Local energies of the spin-½ Ising J₁–J₂ chain with a field along x

Each site n ∈ ℤ has a spin Sₙ of length ½ (ħ = 1), and

H = Σₙ [SᶻₙSᶻₙ₊₁ + 0.5 SᶻₙSᶻₙ₊₂ − 0.75 Sˣₙ].

Bound the ground-state energy per site, e, by Barta's inequality with Jastrow functions.

Bounds are rounded outwards (lower ones down, upper ones and ⟨H⟩ up). Gaps come from the printed bounds.

No off-diagonal element in the z basis is positive. The ground state is then nonnegative, so for any ψ > 0, e is an average of the local energy Hψ/ψ per site over configurations, and at least its minimum.

For ψ = 1 the local energy is 0 on the repeated pattern ↑, −0.5 on ↑↓ and −0.375 on ↑↑↑↓, and a search of all patterns finds nothing lower than −0.5.

For ψ = Πₙ u^(2 SᶻₙSᶻₙ₊₁) v^(2 SᶻₙSᶻₙ₊₂), lowering Sᶻₙ multiplies ψ by u^(−2Sᶻₙ₋₁ − 2Sᶻₙ₊₁) v^(−2Sᶻₙ₋₂ − 2Sᶻₙ₊₂) (with the values before the move).

pattern | local energy | at u = 7/9, v = 7/8
↑ | 0.375 − 0.375u⁻²v⁻² | −0.4347
↑↓ | −0.125 − 0.375u²v⁻² | −0.4213
↑↑↓ | −0.375 − 0.125u²v² | −0.4329
↑↑↑↓ | −0.09375(u⁻²v² + u²v²) − 0.1875v⁻² | −0.4070

Each piece of the local energy depends on at most five consecutive spins, so a configuration is a path through overlapping words, and the lowest is a cycle. The table shows a few, including the lowest from a search of them all, the pattern ↑, so e ≥ −0.4347.

A matrix-product state of bond dimension 16 gives e ≤ −0.41252. Each row below optimizes one factor for every product of z components of its type and of even degree. The factors printed above were simplified, so a row of the same type can do better. A gap is the distance to −0.41252 as a fraction of |e| ≈ 0.41252.

products | factors | e ≥ | gap | some lowest patterns | ⟨H⟩ in ψ | time
pairs, distance ≤ 1 | 1 | −0.5 | 21% | ↑↓↓, ↑↑↓↓ | −0.37499 | 0.01 s
pairs, distance ≤ 2 | 2 | −0.434 | 5.2% | ↑, ↑↓, ↑↓↓ | −0.4113 | 0.01 s
pairs, distance ≤ 3 | 3 | −0.4173 | 1.2% | ↑, ↑↓, ↑↑↓↓ | −0.41248 | 0.02 s
pairs, distance ≤ 4 | 4 | −0.4169 | 1.1% | ↑, ↑↓, ↑↑↓↓↑↓ | −0.41249 | 0.02 s
pairs, distance ≤ 5 | 5 | −0.4164 | 0.94% | ↑, ↑↓, ↑↓↑↓↓ | −0.41249 | 0.03 s
pairs, distance ≤ 6 | 6 | −0.4160 | 0.84% | ↑, ↑↓↑↓↑↓↓, ↑↑↓↑↓↑↑↓↓ | not computed | 0.1 s
degree ≤ 4, distance ≤ 5 | 15 | −0.4136 | 0.26% | ↑↓, ↑↓↓, ↑↑↑↑↓ | −0.41251 | 0.2 s
degree ≤ 4, distance ≤ 6 | 26 | −0.41276 | 0.058% | ↑↑↓↑↓↑↑↓↓, ↑↑↑↑↑↓↓↑↓↓, ↑↑↓↑↑↓↑↑↓↓ | not computed | 0.9 s

So local energies and that state give −0.41276 ≤ e ≤ −0.41252. The lower bound comes from the optimized factors of the row “degree ≤ 4, distance ≤ 6”, by a separate certificate that is not printed. For comparison, locally translation-invariant density matrices on six spins give e ≥ −0.4136 (0.1 s), a gap of 0.00108, which is 4.5 times wider than the 0.00024 of local energies.